Testing a 2-RDM bound against second-order perturbation theory: 8 electrons in 6 orbitals of the molecule COC(=O)C=N with its C3–C5 bond stretched to 3.15 Å

The molecule C₃H₅NO₂ (SMILES COC(=O)C=N, with its heavy atoms numbered from the left), with its C3–C5 bond stretched from 1.51 to 3.15 Å. Its heavy atoms lie in the xy plane. Bond lengths in Å: C3–O4 1.20; C5–N 1.25. We keep 8 electrons in 6 localized RHF/6-31G orbitals, and freeze the other 38. Filled in the mean field: 1 = sp(N), 2 = πz(C3–O4), 3 = p(O4), 4 = σ(C3–C5). Empty: 5 = σ*(C3–C5–N), 6 = πz*(C3–O4).

H = Σ h_pq E_pq + ½ Σ (pq|rs)(E_pq E_rs − δ_qr E_ps), where E_pq = a_p†a_q + b_p†b_q, and a and b annihilate up and down electrons. Our bounds are for this finite model, defined by these rounded integrals, with h_pq = h_qp, (pq|rs) = (qp|rs) = (rs|pq) and all others zero. Repulsion integrals under 8 were replaced by their mean field. All energies are in millihartree.
h11 = −2188, h22 = −3090, h33 = −3078, h44 = −2386, h55 = −2095, h66 = −2470, h13 = 4, h14 = −2, h15 = −66, h26 = 229, h34 = 195, h35 = −194, h45 = −249
(11|11) = 695, (11|22) = 113, (11|33) = 120, (11|44) = 202, (11|55) = 314, (11|66) = 127, (22|22) = 618, (22|33) = 581, (22|44) = 291, (22|55) = 255, (22|66) = 494, (33|33) = 675, (33|44) = 268, (33|55) = 258, (33|66) = 441, (44|44) = 452, (44|55) = 376, (44|66) = 380, (55|55) = 403, (55|66) = 297, (66|66) = 546
(14|14) = 13, (15|15) = 68, (23|23) = 28, (24|24) = 11, (26|26) = 137, (34|34) = 15, (35|35) = 45, (36|36) = 11, (45|45) = 139, (46|46) = 37, (56|56) = 18
(11|13) = 8, (11|14) = −9, (11|15) = −145, (11|26) = 11, (11|34) = 22, (11|35) = −41, (11|45) = −69, (22|13) = 10, (22|14) = 22, (22|15) = 38, (22|26) = −114, (22|34) = −46, (22|35) = 88, (22|45) = 86, (33|13) = 15, (33|14) = 15, (33|15) = 36, (33|26) = −135, (33|34) = −46, (33|35) = 115, (33|45) = 61, (44|13) = −12, (44|14) = 15, (44|15) = 56, (44|26) = 70, (44|34) = −15, (44|35) = −31, (44|45) = 79, (55|13) = −11, (55|14) = −12, (55|15) = 28, (55|26) = 28, (55|34) = 9, (55|35) = −37, (55|45) = −21, (66|14) = 34, (66|15) = 47, (66|26) = 27, (66|34) = −45, (66|35) = 38, (66|45) = 134
(13|15) = −8, (13|26) = −9, (13|35) = 8, (14|26) = 9, (14|34) = −11, (14|35) = 8, (14|45) = 40, (23|36) = −14, (24|46) = 20, (24|56) = 13, (25|46) = 12, (26|35) = −49, (26|45) = 38, (34|35) = −13, (34|45) = −39, (35|45) = 22, (46|56) = 24

To see why a bound on the energy E of the lowest singlet is loose, we weaken the correlation. Let F = Σ ε_p n_p, where ε is the diagonal of the Fock matrix, and replace H by F + λ(H − F). Does the bound get the energy right to second order in λ, and which conditions make it do so? The variational 2-RDM (two-electron reduced density matrix) lower bound, or bootstrap, is a semidefinite program. Its unknowns are the one- and two-body moments (expectation values), and it minimizes ⟨H⟩ under conditions that the true state meets. The moments that it finds, the minimizer, need not be those of any state. They can be taken real, and averaged over spin rotations and the changes of orbitals' signs that leave H unchanged. We start with the sum rules ⟨N⟩ = 8, ⟨E_pq N⟩ = 8⟨E_pq⟩ and ⟨S²⟩ = 0, and with ⟨O†O⟩ ≥ 0 for every O that removes two electrons (the P condition), adds two (Q) or moves one (G). At each step we try further conditions, shortlist them by their results, and from that list keep the cheapest that gains at least two thirds as much as the best, as λ → 0 when we aim at weak coupling and otherwise at λ = 1. But if we aim at weak coupling and some get the second order right, we keep the cheapest of those.

For orbital 1, say, α1 = a1†a1, β1 = b1†b1, α1′ = 1 − α1, n1 = E11, m1 = 2 − n1, S1 is its spin, and z1, s1 and d1 project on zero, single and double occupation. A configuration lists the number of electrons in each orbital. The upper bound comes from a trial state, here the lowest singlet eigenvector, at −12955.550. Its main configurations, with their weights rounded down, are 222200 87.9%, 222020 5.0%, 202202 1.7%, 221120 1.2%, 212111 0.86%, 211211 0.84%. Numbers are computed in floating point unless they are called proved. Proved bounds are rounded outwards. Unproved energies and gains can be off by 1 in their last digit, as we round them so that they add up. Working uses the printed numbers, an expectation value given without working uses the unrounded moments, and a 0 may be a small number rounded.

The ε_p = h_pp + Σ_i [2(pp|ii) − (pi|pi)], summed over filled i, are −636, −541, −508, −451, 59 and 229. The mean-field determinant has ⟨H⟩ = −12878.
Second-order perturbation theory lowers the energy by λ² times the sum over excitations of a squared matrix element divided by the rise in F. That is 139²/1020 ≈ 18.94 for 44→55, 137²/1540 ≈ 12.19 for 22→66, 4·49²/1337 ≈ 7.18 for 23→56, 4(12² − 12·38 + 38²)/1280 ≈ 3.54 for 24→56, 68²/1390 ≈ 3.33 for 11→55, 45²/1134 ≈ 1.79 for 33→55, 37²/1360 ≈ 1.01 for 44→66, 2·22²/1077 ≈ 0.90 for 34→55 and 0.09 for the rest, which add up to 48.97.

At λ = 1, ½ and ¼, the lowest singlet's energy less the determinant's, divided by λ², is −77.550, −57.616 and −52.494. The gaps that P, Q and G leave, divided by λ², are 4.793, 1.710 and 1.055. Their limit as λ → 0 comes from another semidefinite program, for the first- and second-order changes in the moments, and is 0.753. It isn't zero, so P, Q and G get even the second-order energy wrong.

Step 1. We aim at weak coupling, and look at λ = ¼, with the lowest eigenvector there as the trial state. We show a few of the moments, rounded, in units of 10⁻⁵. We mostly pick ones that differ a lot from the trial state's, or that a test below depends on.
moment | meaning | trial state | minimizer
z4 | σ(C3–C5) empty | 146 | 152
m2m4 | holes in πz(C3–O4) times holes in σ(C3–C5) | 19 | 48
m2n6 | holes in πz(C3–O4) times electrons in πz*(C3–O4) | 285 | 316
n5n6 | electrons in σ*(C3–C5–N) times electrons in πz*(C3–O4) | 55 | 97
S4·S6 | spin correlation of σ(C3–C5) and πz*(C3–O4) | 4 | 8
E62² | a pair from πz(C3–O4) to πz*(C3–O4) | −4791 | −5037
E52E64 | electrons from πz(C3–O4) to σ*(C3–C5–N) and from σ(C3–C5) to πz*(C3–O4) | 359 | −277
Against the trial state, the minimizer changes the terms of H that move no electrons by +0.078. Among the others, it saves most on moving a pair from πz(C3–O4) to πz*(C3–O4) (−0.084), then two electrons from πz(C3–O4) and σ(C3–C5) to σ*(C3–C5–N) and πz*(C3–O4) (−0.033), then a pair from σ(C3–C5) to σ*(C3–C5–N) (−0.032).
With K = n5 + n6 electrons excited, ⟨K(K − 1)⟩/⟨K⟩ would be 1 for double excitations alone. It is 1.00 in the trial state and 1.17 in the minimizer, whose excitations come in larger bunches.

To leading order, a double excitation's probability is the square of its amplitude, the moment that moves two electrons from given filled to given empty spin orbitals. So the sum of those squares, divided by half the number of excited electrons, should be at most 1 to that order. It is 0.993 in the trial state and 1.025 in the minimizer, which gets more amplitude than it pays for in excited electrons.

To find the numbered tests, we scan thousands of simple inequalities at the minimizer, and pick a few that it breaks, favouring short ones with a large estimated gain.

(1) An odd number of electrons in πz(C3–O4), σ*(C3–C5–N) and πz*(C3–O4) leaves a net spin. With Y = m2 + n5 − n6 − 1 and T = S2 + S5 + S6, Y + 2Tz is odd, so its square is at least 1, and averaging over rotations gives 3Y² + 4T² ≥ 3.
⟨Y²⟩ = ⟨1 − m2 − n5 + 3 n6 + 2 z2 + 2 d5 + 2 d6 + 2 m2n5 − 2 m2n6 − 2 n5n6⟩ = 100000 − 179 − 412 + 3(188) + 2(66) + 2(183) + 2(72) + 2(74) − 2(316) − 2(97) = 99937
⟨T²⟩ = ⟨¾ s2 + ¾ s5 + ¾ s6 + 2 S2·S5 + 2 S2·S6 + 2 S5·S6⟩ = ¾(47) + ¾(46) + ¾(44) + 2(0) + 2(−31) + 2(−3) ≈ 35
⟨3Y² + 4T² − 3⟩ = 3(99937) + 4(35) − 300000 = −49, which is impossible. The trial state gives 135. Mixing in 49/184 ≈ 27% of the trial state would repair it, so alone it can close at most that much of the gap.

(2) The spin of πz*(C3–O4) can couple to σ(C3–C5) only while that holds one electron, and S4·S6 is −¾ in a singlet and ¼ in a triplet. So S4·S6 ≤ ¼ s4.
⟨¼ s4 − S4·S6⟩ = ¼(18) − 8 = −3.5, which is impossible. The trial state gives 3.1. So alone it can close at most 3.5/6.6 ≈ 53% of the gap.

Erdahl's T1 condition is ⟨O†O + OO†⟩ ≥ 0 for any sum O of products of three annihilators. The three-body terms cancel. T2 is like T1, but for products of a creator followed by two annihilators. T2′ extends T2 by letting each of its two squares add its own single annihilators, on any of the same orbitals, to O. Three sets in braces give the orbitals for each of O's three factors. Doublet or quartet limits O to that spin.
A condition's cost is its number of Lagrange multipliers: one for an equation or inequality, and r(r + 1)/2 for each spin block with r rows, which makes 2034 for P, Q and G.
Several candidates are chosen in advance, with each factor on all the filled or all the empty orbitals. They include two blocks of T2′ that we already expect, together, to get the second order right. To search for good orbitals for another condition, we estimate the gains of many choices at the λ that we look at, solve with up to three of the most promising, and list the best at that λ. Other candidates may just take the orbitals of a numbered test. In all we solve with 17 conditions, and list 13.
condition | cost | gap/λ² at 1 | at ½ | at ¼ | as λ → 0
(1) alone | 1 | 4.650 | 1.626 | 1.042 | 0.753
(2) alone | 1 | 4.793 | 1.642 | 0.967 | 0.686
T1 on {1,2,3,4}{5,6}{5,6} | 146 | 4.106 | 1.468 | 0.944 | 0.672
doublet T1 on {2,5}{4,6}{2,3,4,6} | 253 | 2.799 | 0.904 | 0.623 | 0.494
T2′ on {1,2,3,4}†{5,6}{5,6} | 416 | 4.359 | 1.187 | 0.508 | 0.196
T1 on {2,6}{4,5,6}{2,3,4,5} | 480 | 2.109 | 0.758 | 0.550 | 0.450
T2′ on {4,5,6}†{2,6}{4,6} | 480 | 3.075 | 0.850 | 0.512 | 0.369
T2 on {2,4,5,6}†{2,5}{2,6} | 484 | 3.009 | 0.732 | 0.395 | 0.244
T1 on {1,2,3,4}{1,2,3,4}{5,6} | 606 | 4.021 | 1.260 | 0.836 | 0.633
T2 on {5,6}†{1,2,3,4}{1,2,3,4} | 606 | 4.793 | 1.710 | 1.055 | 0.753
T2′ on {5,6}†{1,2,3,4}{1,2,3,4} | 1068 | 4.743 | 1.403 | 0.555 | 0.023
T2′ on {1,2,3,4}†{5,6}{5,6} plus T2′ on {5,6}†{1,2,3,4}{1,2,3,4} | 1484 | 4.359 | 1.105 | 0.424 | 0.000
doublet T1 | 2485 | 1.093 | 0.335 | 0.165 | 0.118
The cheapest that gets the second order right, to these digits, is T2′ on {1,2,3,4}†{5,6}{5,6} plus T2′ on {5,6}†{1,2,3,4}{1,2,3,4}. We keep T2′ on {1,2,3,4}†{5,6}{5,6} plus T2′ on {5,6}†{1,2,3,4}{1,2,3,4}.

Step 2. We aim at full strength, and look at λ = 1. The unit is now 10⁻⁴.
moment | meaning | trial state | minimizer
z2 | πz(C3–O4) empty | 201 | 230
m2n6 | holes in πz(C3–O4) times electrons in πz*(C3–O4) | 1030 | 1236
m4n6 | holes in σ(C3–C5) times electrons in πz*(C3–O4) | 235 | 524
n5n6 | electrons in σ*(C3–C5–N) times electrons in πz*(C3–O4) | 309 | 594
E62² | a pair from πz(C3–O4) to πz*(C3–O4) | −2680 | −2873
Against the trial state, the minimizer changes the terms of H that move no electrons by +6.56. Among the others, it saves most on moving a pair from πz(C3–O4) to πz*(C3–O4) (−2.64), then an electron from σ(C3–C5) to σ*(C3–C5–N) (−1.98), then a pair from σ(C3–C5) to πz*(C3–O4) (−1.65).
⟨K(K − 1)⟩/⟨K⟩ is 1.29, against 1.05 in the trial state.

(3) This tests the amplitude for moving two electrons from πz(C3–O4) and σ*(C3–C5–N) to σ(C3–C5) and πz*(C3–O4) with the T2 operators u = a5†a2a6, v = b4†a2b2 and w = b6†a2b5, writing (u,v) for ⟨u†v + vu†⟩.
(u,u) = ⟨α2α5′α6 + α2′α5α6′⟩ = ⟨½ n6 + ¼ m2n5 − ¼ m2n6 − ¼ n5n6 − ⅓ S2·S5 + ⅓ S2·S6 − ⅓ S5·S6⟩ = ½(772) + ¼(447) − ¼(1236) − ¼(594) − ⅓(9) + ⅓(−105) − ⅓(−57) = 21.25
(v,v) = ⟨α2β2β4′ + α2′β2′β4⟩ = ⟨½ m4 + z2 − ½ m2m4⟩ = ½(1466) + 230 − ½(411) = 757.5
(w,w) = ⟨α2β5β6′ + α2′β5′β6⟩ = ⟨½ n5 − ¼ m2n5 + ¼ m2n6 − ¼ n5n6 − ⅓ S2·S5 + ⅓ S2·S6 − ⅓ S5·S6⟩ = ½(1788) − ¼(447) + ¼(1236) − ¼(594) − ⅓(9) + ⅓(−105) − ⅓(−57) ≈ 924
(u,v) = ⟨a6†b4†b2a5⟩ = ⟨⅓ E42E65 + ⅙ E62E45⟩ = ⅓(−717) + ⅙(211) ≈ −204
(u,w) = ⟨a6†b6†b5a5⟩ = ⟨½ E65²⟩ = ½(90) = 45
(v,w) = ⟨b2†b6†b5b4⟩ = ⟨⅙ E24E65 − ⅙ E64E25⟩ = ⅙(−7) − ⅙(3) ≈ −1.7
For O = 12u + 3v − w, (O,O) = 144(21.25) + 9(757.5) + 924 + 72(−204) − 24(45) − 6(−1.7) ≈ −4956, which is impossible. The trial state gives 2352.

(4) X = n6 − m2, the electrons in πz(C3–O4) and πz*(C3–O4) less 2, takes integer values, so X² ≥ X.
⟨X⟩ = ⟨n6 − m2⟩ = 772 − 688 = 84
⟨X²⟩ = ⟨m2 + n6 + 2 z2 + 2 d6 − 2 m2n6⟩ = 688 + 772 + 2(230) + 2(300) − 2(1236) = 48
⟨½X(X − 1)⟩ = ½(48) − ½(84) = −18, which is impossible. The trial state gives 11.8.

Braces limit O to some orbitals. We can ask that a few orbitals have a positive reduced density matrix, with only the electron numbers and spins that the other orbitals can complete. Its higher moments are new unknowns, shared with any other condition on those orbitals.
We solve with 11 conditions, and list 7.
condition | cost | gap/λ² at 1 | at ½ | at ¼ | as λ → 0
(3) with any coefficients | 6 | 3.902 | 1.000 | 0.413 | 0.000
(4) for every choice of orbitals | 15 | 4.313 | 1.105 | 0.424 | 0.000
T1 on {1,2,3,4}{5,6}{5,6} | 146 | 3.910 | 1.034 | 0.410 | 0.000
density matrix of {2,4,5,6} | 507 | 1.020 | 0.213 | 0.082 | 0.000
T2′ on {4,5,6}†{2,6}{2,4,6} | 573 | 2.590 | 0.705 | 0.323 | 0.000
T1 on {1,2,3,4}{1,2,3,4}{5,6} | 606 | 3.873 | 0.987 | 0.413 | 0.000
T1 on {2,3,4,5,6} | 875 | 1.936 | 0.569 | 0.274 | 0.000
We keep the density matrix of {2,4,5,6}.

Step 3. We aim at full strength, and look at λ = 1.
moment | meaning | trial state | minimizer
n6 | electrons in πz*(C3–O4) | 650 | 691
n5n6 | electrons in σ*(C3–C5–N) times electrons in πz*(C3–O4) | 309 | 354
S3·S6 | spin correlation of p(O4) and πz*(C3–O4) | −10 | −17
E62² | a pair from πz(C3–O4) to πz*(C3–O4) | −2680 | −2721
E62E54 | electrons from πz(C3–O4) to πz*(C3–O4) and from σ(C3–C5) to σ*(C3–C5–N) | −1052 | −1106
Against the trial state, the minimizer changes the terms of H that move no electrons by +2.43. Among the others, it saves most on moving a pair from πz(C3–O4) to πz*(C3–O4) (−0.55), then two electrons from πz(C3–O4) and σ(C3–C5) to σ*(C3–C5–N) and πz*(C3–O4) (−0.43), then an electron from σ(C3–C5) to σ*(C3–C5–N) (−0.42).

We solve with 8 conditions, and list 5.
condition | cost | gap/λ² at 1 | at ½ | at ¼ | as λ → 0
T1 on {1,2,3,4}{1,2,3,4}{5,6} | 606 | 1.020 | 0.213 | 0.082 | 0.000
T1 on {2,3,4,5,6} | 875 | 0.860 | 0.186 | 0.063 | 0.000
T2′ on {3,4,5}†{2,6}{3,4,5} | 1252 | 0.931 | 0.168 | 0.041 | 0.000
T1 on {1,4,5}{1,3,4,5}{2,3,4,5,6} | 1411 | 0.816 | 0.206 | 0.077 | 0.000
T2 on {1,2,3,4}†{1,2,3,4}{5,6} | 2608 | 1.004 | 0.187 | 0.062 | 0.000
We keep T1 on {2,3,4,5,6}.

Step 4. We aim at full strength, and look at λ = 1. The unit is now 10⁻⁵.
moment | meaning | trial state | minimizer
n6 | electrons in πz*(C3–O4) | 6497 | 6863
S1·S3 | spin correlation of sp(N) and p(O4) | −16 | 19
S3·S6 | spin correlation of p(O4) and πz*(C3–O4) | −96 | −168
E41 | an electron from sp(N) to σ(C3–C5) | −1920 | −2104
E62² | a pair from πz(C3–O4) to πz*(C3–O4) | −26803 | −27157
Against the trial state, the minimizer changes the terms of H that move no electrons by +1.88. Among the others, it saves most on moving a pair from πz(C3–O4) to πz*(C3–O4) (−0.48), then two electrons from πz(C3–O4) and p(O4) to σ*(C3–C5–N) and πz*(C3–O4) (−0.41), then an electron from σ(C3–C5) to σ*(C3–C5–N) (−0.38).

(5) This tests the amplitude for moving an electron from sp(N) to σ(C3–C5) with the T2 operators u = b1†a1b3, v = b1†b3a4 and w = b4†a1b3.
(u,u) = ⟨α1β1′β3 + α1′β1β3′⟩ = ⟨½ m1 − z1 − ⅔ S1·S3⟩ = 119
(v,v) = ⟨β1′β3α4 + β1β3′α4′⟩ = ⟨½ m1 − ¼ m1m3 − ¼ m1m4 + ¼ m3m4 − ⅓ S1·S3 + ⅓ S1·S4 − ⅓ S3·S4⟩ = 803
(w,w) = ⟨α1β3β4′ + α1′β3′β4⟩ = ⟨½ m4 + ¼ m1m3 − ¼ m1m4 − ¼ m3m4 − ⅓ S1·S3 + ⅓ S1·S4 − ⅓ S3·S4⟩ = 6876
(u,v) = ⟨−a4†a1β1′ + a4†a1β3′⟩ = ⟨−½ E41m1 + ⅓ E41m3 − ⅙ E43E31⟩ = 28
(u,w) = ⟨−b4†b1 + b4†b1α1′ + b4†b1β3′⟩ = ⟨−½ E41 + ½ E41m1 + ⅙ E41m3 + ⅙ E43E31⟩ = 884
(v,w) = ⟨a4†b4†b1a1⟩ = ⟨½ E41²⟩ = 997
For O = 7u + v − w, (O,O) = 49(119) + 803 + 6876 + 14(28) − 14(884) − 2(997) = −468, which is impossible. The trial state gives 311. So alone it can close at most 468/779 ≈ 60% of the gap.

We solve with 8 conditions, and list 6.
condition | cost | gap/λ² at 1 | at ½ | at ¼ | as λ → 0
(5) alone | 1 | 0.852 | 0.186 | 0.063 | 0.000
T1 on {1,2,3,4}{5,6}{5,6} | 146 | 0.860 | 0.186 | 0.063 | 0.000
T1 on {1,3,4,5,6} | 875 | 0.771 | 0.183 | 0.058 | 0.000
quartet T2 on {1,2,3,4,5,6}†{2,4,5,6}{3,4,5,6} | 1830 | 0.525 | 0.088 | 0.021 | 0.000
doublet T1 | 2485 | 0.625 | 0.147 | 0.036 | 0.000
T2 on {1,2,3,4}†{1,2,3,4}{5,6} | 2608 | 0.845 | 0.176 | 0.057 | 0.000
We keep quartet T2 on {1,2,3,4,5,6}†{2,4,5,6}{3,4,5,6}.

At λ = 1 the gap is now 0.525, and the error in the second-order energy has gone from 0.753 to 0.000. Leaving out each addition in turn would lose 0.008, 0.294, 0.006 and 0.335 at λ = 1. For comparison, P, Q and G would leave 1.093 with all of T1 at a cost of 2695, or 0.061 with all of T2′ at a cost of 30201.

For the conditions that we kept, the Lagrange multipliers write H as a constant plus terms with nonnegative expectation values (a sum-of-squares certificate, too long to print). Rounding them and the trial state, checking in exact arithmetic and rounding the result outwards proves −12956.076 ≤ E ≤ −12955.550.
Evaluating the certificate in the trial state shows where the remaining gap is, rounded so as to add up: 0.024 in P, 0.078 in Q, 0.267 in G, 0.010 in T2′ on {1,2,3,4}†{5,6}{5,6} plus T2′ on {5,6}†{1,2,3,4}{1,2,3,4}, 0.041 in the density matrix of {2,4,5,6}, 0.015 in T1 on {2,3,4,5,6} and 0.090 in quartet T2 on {1,2,3,4,5,6}†{2,4,5,6}{3,4,5,6}.